Interstitial ordering on the triangular lattice, with a hard core, V₄, V₅, V₆ and V₇

The infinite triangular lattice consists of the integer points (x, y), with metric R² = x² + xy + y². Each site has an occupation n = 0 or 1, and H = Σ V nᵢnⱼ, counting each pair once, with couplings labelled by symmetry class. No two particles may form a pair of class 1, 2 or 3. The particles model guest atoms in one gallery of a layered host, ignoring any lower symmetry of the host.

class | R² | example | pairs per site
1 | 1 | (0,0) to (1,0) | 3
2 | 3 | (0,0) to (1,1) | 3
3 | 4 | (0,0) to (2,0) | 3
4 | 7 | (0,0) to (2,1) | 6
5 | 9 | (0,0) to (3,0) | 3
6 | 12 | (0,0) to (2,2) | 3
7 | 13 | (0,0) to (3,1) | 6

Bound the least energy per site E₀ at each filling θ from 0 to close packing, for (V₄, V₅, V₆, V₇) = (10, −7, −6, −8), (6, 1, −1, 4), (8, 7, 1, 3), (8, 4, 3, 1) and (3, 1, 2, 1).

With spatial averages θ = ⟨n⟩ and P = ⟨nᵢnⱼ⟩, the energy per site is E = 6V₄P₄ + 3V₅P₅ + 3V₆P₆ + 6V₇P₇. An inequality that holds in every state of a small cluster can be averaged over all the cluster's symmetry images. That makes it a linear constraint on these moments in any configuration, periodic or not. Below, a, b, c, … are the values on a cluster's sites, in order, and brackets give the classes of their pairs. Coexisting domains of two structures attain the chord between their points (θ, E). Kanamori's method proves a chord to be E₀ by writing E minus the chord as a sum of nonnegative terms.

For (10, −7, −6, −8), E = 60P₄ − 21P₅ − 18P₆ − 48P₇. A search of periodic cells suggests these structures, with moments (θ, P₄, P₅, P₆, P₇):
I: the empty lattice; (0, 0, 0, 0, 0); E = 0
II: particles only where 3x − y ≡ 0 mod 13 (13-site √13×√13 cell); (1/13, 0, 0, 0, 1/26); E = −24/13
III: particles only at (0,0), with periods (3,0), (0,3) (9-site 3×3 cell); (1/9, 0, 1/9, 0, 0); E = −7/3
IV: particles only where 2x − y ≡ 0 mod 7 (7-site √7×√7 cell); (1/7, 1/14, 0, 0, 0); E = 30/7

On the 12-site cluster a (1,−1), b (2,−1), c (3,−1), d (0,0), e (3,0), f (−1,1), g (3,1), k (−1,2), l (2,2), m (−1,3), o (0,3), p (1,3), add these lines, whose means follow the arrows:
  b + d + e + k + l + o → 6θ
  −(bk + bl + de + do + eo + kl) → −6P₅
  −2(bo + dl + ek) → −6P₆
  −(al + ao + bm + bp + ck + co + dg + dp + ef + em + fl + gk) → −12P₇
Over 98 allowed states the least sum is 0, so L₁ = θ − P₅ − P₆ − 2P₇ ≥ 0.
Chord I–II is exact, as E + 24θ = 24L₁ + 60P₄ + 3P₅ + 6P₆ ≥ 0.
On the 14-site cluster a (0,−1), b (1,−1), c (2,−1), d (−1,0), e (0,0), f (1,0), g (2,0), k (−1,1), l (0,1), m (1,1), o (2,1), p (−1,2), r (0,2), s (1,2), add:
  −(a + b + c + d + e + f + g + k + l + m + o + p + r + s) → −14θ
  ag + am + ap + bo + bp + br + cd + ck + cr + cs + dm + dr + eo + es + gk + gp + ks + op → 18P₄
  ar + bs + cp + dg + ko → 5P₅
  ao + ds → 2P₆
  as + do → 2P₇
Over 48 allowed states the least sum is −1, so L₂ = 1 − 14θ + 18P₄ + 5P₅ + 2P₆ + 2P₇ ≥ 0.
Chord II–III is exact, as E − (−(57/4)θ − 3/4) = (99/4)L₁ + (3/4)L₂ + (93/2)P₄ + (21/4)P₆ ≥ 0.
On a (2,−3), b (0,0), c (1,0), d (2,0), e (0,1) [bc, bd, be, cd, ce, de excluded; ab, ac in class 4; ad in 5; ae in 6], the integer N = b+c+d+e−a has ⟨N⟩ = 3θ and ⟨N²⟩ = 5θ − 4P₄ − 2P₅ − 2P₆, so N(N−1) ≥ 0 gives L₃ = θ − 2P₄ − P₅ − P₆ ≥ 0.
On a (2,−1), b (0,0), c (1,0), d (2,0), e (0,1), f (1,3) [ab, ac, ad, ae, bc, bd, be, cd, ce, de excluded; df, ef in 4; cf in 5; af, bf in 7], L₄ = ⟨f(1−a)(1−b)(1−c)(1−d)(1−e)⟩ = θ − 2P₄ − P₅ − 2P₇ ≥ 0.
On a (1,−1), b (2,−1), c (0,0), d (1,0), e (2,0), f (0,1), g (1,1), k (2,1), l (0,2), m (1,2), add:
  −(a + b + c + d + e + f + g + k + l + m) → −10θ
  ak + al + bl + bm + ck + cm → 6P₄
  am → P₅
Over 18 allowed states the least sum is −1, so L₅ = 1 − 10θ + 6P₄ + P₅ ≥ 0.
Chord III–IV is exact, as E − ((417/2)θ − 51/2) = (45/2)L₃ + 24L₄ + (51/2)L₅ + (9/2)P₆ ≥ 0.
Also 1/7 − θ = (3/7)L₃ + (1/7)L₅ + (2/7)P₅ + (3/7)P₆, so IV is close-packed.

So at chemical potential μ the ground state has θ = 1/13 for −24 < μ < −57/4 and θ = 1/9 for −57/4 < μ < 417/2. A linear program at fixed θ also bounds E₀, starting from the range that the one-site moment leaves each term alone (Fréchet's inequalities). The table gives its bound at the θ of II, III and IV as larger clusters are admitted, and the worst gap there, relative to |E| = 30/7 of IV.

θ | 1/13 | 1/9 | 1/7 | gap
each term alone (Fréchet) | −87/13 | −29/3 | −87/7 | 390%
plus L on ≤ 5 sites | −69/13 | −23/3 | −69/7 | 330%
plus L on ≤ 6 sites | −42/13 | −14/3 | −6 | 240%
plus L on ≤ 10 sites | −42/13 | −7/3 | 30/7 | 32%
plus L on ≤ 12 sites | −24/13 | −7/3 | 30/7 | 0
plus L on ≤ 14 sites | −24/13 | −7/3 | 30/7 | 0

For (6, 1, −1, 4), E = 36P₄ + 3P₅ − 3P₆ + 24P₇. The candidates are:
I: θ = 0, E = 0
V: particles only at (0,0), with periods (2,2), (−2,4) (12-site 2√3×2√3 cell); (1/12, 0, 0, 1/12, 0); E = −1/4
III: θ = 1/9, E = 1/3
IV: θ = 1/7, E = 18/7

Chord I–V is exact, as E + 3θ = 3L₁ + 36P₄ + 6P₅ + 30P₇ ≥ 0.
Chord V–III is exact, as E − (21θ − 2) = 7L₁ + 2L₂ + 34P₇ ≥ 0.
Chord III–IV is exact, as E − ((141/2)θ − 15/2) = (9/2)L₃ + (15/2)L₅ + (3/2)P₆ + 24P₇ ≥ 0.
So θ = 1/12 for −3 < μ < 21 and θ = 1/9 for 21 < μ < 141/2. At θ = 1/7 the linear program's bound, with Fréchet's inequalities always kept, drops from 18/7 to 15/7 without L₃ and 3/2 without L₅. No other single L matters there.

For (8, 7, 1, 3), E = 48P₄ + 21P₅ + 3P₆ + 18P₇. The candidates are:
I: θ = 0, E = 0
VI: particles only at (0,0), with periods (4,0), (0,4) (16-site 4×4 cell); (1/16, 0, 0, 0, 0); E = 0
V: θ = 1/12, E = 1/4
VII: particles only where 2x − y ≡ 0 mod 8 (8-site cell); (1/8, 1/24, 0, 1/24, 0); E = 17/8
IV: θ = 1/7, E = 24/7

Chord I–VI is exact, as E = 48P₄ + 21P₅ + 3P₆ + 18P₇ ≥ 0.
On a (1,−1), b (2,−1), c (3,−1), d (0,0), e (1,0), f (2,0), g (3,0), k (−1,1), l (0,1), m (1,1), o (2,1), p (−1,2), r (0,2), s (1,2), t (2,2), u (0,3), add:
  −(a + b + c + d + e + f + g + k + l + m + o + p + r + s + t + u) → −16θ
  ag + ao + ap + ar + bk + br + bs + cd + cl + cs + ct + do + ds + et + eu + fk + fp + fu + gl + gr + ks + ku + lt + op → 24P₄
  as + bp + bt + cr + dg + du + gu + ko + pt → 9P₅
  bu + ck + dt + gp → 4P₆
  at + au + cp + cu + gk + kt → 6P₇
Over 80 allowed states the least sum is −1, so L₆ = 1 − 16θ + 24P₄ + 9P₅ + 4P₆ + 6P₇ ≥ 0.
Chord VI–V is exact, as E − (12θ − 3/4) = (3/4)L₆ + 30P₄ + (57/4)P₅ + (27/2)P₇ ≥ 0.
On a (0,−1), b (1,−1), c (2,−1), d (0,0), e (1,0), f (2,0), g (3,0), k (−1,1), l (0,1), m (1,1), o (2,1), p (0,2), r (1,2), add:
  −(a + b + c + d + e + f + g + k + l + m + o + p + r) → −13θ
  af + am + bg + bo + bp + ck + cp + cr + do + dr + fk + gl + gp + kr → 14P₄
  ap + br + dg + ko → 4P₅
  ao → P₆
  ag + ar + gk → 3P₇
Over 39 allowed states the least sum is −1, so L₇ = 1 − 13θ + 14P₄ + 4P₅ + P₆ + 3P₇ ≥ 0.
Chord V–VII is exact, as E − (45θ − 7/2) = (1/2)L₃ + (7/2)L₇ + (15/2)P₅ + (15/2)P₇ ≥ 0.
On a (2,−1), b (0,0), c (1,0), d (2,0), e (3,0), f (0,1), g (1,1), k (2,1), l (0,2), m (1,2), o (2,2), add:
  −(a + b + c + d + e + f + g + k + l + m + o) → −11θ
  al + am + bk + bm + co + ef + el + fo → 8P₄
  ao + be → 2P₅
  bo → P₆
Over 23 allowed states the least sum is −1, so L₈ = 1 − 11θ + 8P₄ + 2P₅ + P₆ ≥ 0.
Chord VII–IV is exact, as E − (73θ − 7) = 4L₅ + 3L₈ + 11P₅ + 18P₇ ≥ 0.
So θ = 1/16 for 0 < μ < 12, θ = 1/12 for 12 < μ < 45 and θ = 1/8 for 45 < μ < 73.

For (8, 4, 3, 1), E = 48P₄ + 12P₅ + 9P₆ + 6P₇. The candidates are:
I: θ = 0, E = 0
VI: θ = 1/16, E = 0
II: θ = 1/13, E = 3/13
VIII: particles only where 3x − y ≡ 0 mod 12 (12-site cell); (1/12, 0, 1/36, 0, 1/72); E = 5/12
III: θ = 1/9, E = 4/3
IV: θ = 1/7, E = 24/7

Chord I–VI is exact, as E = 48P₄ + 12P₅ + 9P₆ + 6P₇ ≥ 0.
Chord VI–II is exact, as E − (16θ − 1) = L₆ + 24P₄ + 3P₅ + 5P₆ ≥ 0.
Chord II–VIII is exact, as E − (29θ − 2) = (3/2)L₂ + (1/2)L₆ + 9P₄ + 4P₆ ≥ 0.
On a (0,−1), b (1,−1), c (2,−1), d (3,−1), e (−1,0), f (0,0), g (1,0), k (2,0), l (3,0), m (−1,1), o (0,1), p (1,1), r (2,1), s (−1,2), t (0,2), u (1,2), v (−1,3), w (0,3), add:
  −(a + d + e + l + v + w) − 2(b + c + f + g + k + m + o + p + r + s + t + u) → −30θ
  2(br + bs + bt + cm + ct + cu + fr + fu + km + ks + mu + rs) + ak + ap + as + bl + ce + df + do + du + ep + et + fv + gv + gw + kw + lo + lt + mw + rv → 42P₄
  2(bu + cs + mr) + at + dt + ek + fl + fw + kv → 12P₅
  ar + bv + cw + dm + eu + ls → 6P₆
  al + au + av + bw + cv + de + ds + dw + er + ew + lm + lv → 12P₇
Over 128 allowed states the least sum is −2, so L₉ = 1 − 15θ + 21P₄ + 6P₅ + 3P₆ + 6P₇ ≥ 0.
Chord VIII–III is exact, as E − (33θ − 7/3) = 2L₂ + (1/3)L₉ + 5P₄ + 4P₆ ≥ 0.
Chord III–IV is exact, as E − (66θ − 6) = 6L₈ + 3P₆ + 6P₇ ≥ 0.
So θ = 1/16 for 0 < μ < 16, θ = 1/13 for 16 < μ < 29, θ = 1/12 for 29 < μ < 33 and θ = 1/9 for 33 < μ < 66.

For (3, 1, 2, 1), E = 18P₄ + 3P₅ + 6P₆ + 6P₇. The candidates are:
I: θ = 0, E = 0
VI: θ = 1/16, E = 0
III: θ = 1/9, E = 1/3
IV: θ = 1/7, E = 9/7

Chord I–VI is exact, as E = 18P₄ + 3P₅ + 6P₆ + 6P₇ ≥ 0.
On a (2,−2), b (3,−2), c (0,−1), d (1,−1), e (2,−1), f (3,−1), g (−1,0), k (0,0), l (1,0), m (2,0), o (3,0), p (−1,1), r (0,1), s (1,1), t (2,1), u (−1,2), v (0,2), w (1,2), β (2,2), γ (0,3), add:
  −(b + d + e + f + g + k + l + m + o + p + r + s + t + u + v + w) → −16θ
  ag + ar + bc + bk + bs + bt + cm + do + dt + du + dv + eg + ep + ev + ew + fk + fr + fw + gs + gv + kt + kw + mp + mu + or + ov + pw + tu → 28P₄
  br + dw + eu + fv + gm + ko + pt → 7P₅
  bg + bw + fp + gw + ou → 5P₆
  au + bp + bv + co + fg + fu + fγ + gt + op + pβ → 10P₇
  bu + go − (aβ + cγ) → 0, in a further class 8, with R² = 16
Over 199 allowed states the least sum is −1, so L₁₀ = 1 − 16θ + 28P₄ + 7P₅ + 5P₆ + 10P₇ ≥ 0.
Chord VI–III is exact, as E − ((48/7)θ − 3/7) = (3/7)L₁₀ + 6P₄ + (27/7)P₆ + (12/7)P₇ ≥ 0.
Chord III–IV is exact, as E − (30θ − 3) = 3L₅ + 6P₆ + 6P₇ ≥ 0.
So θ = 1/16 for 0 < μ < 48/7 and θ = 1/9 for 48/7 < μ < 30.

The searches whose results were kept took 0.8 s, with candidate clusters and inequalities already listed.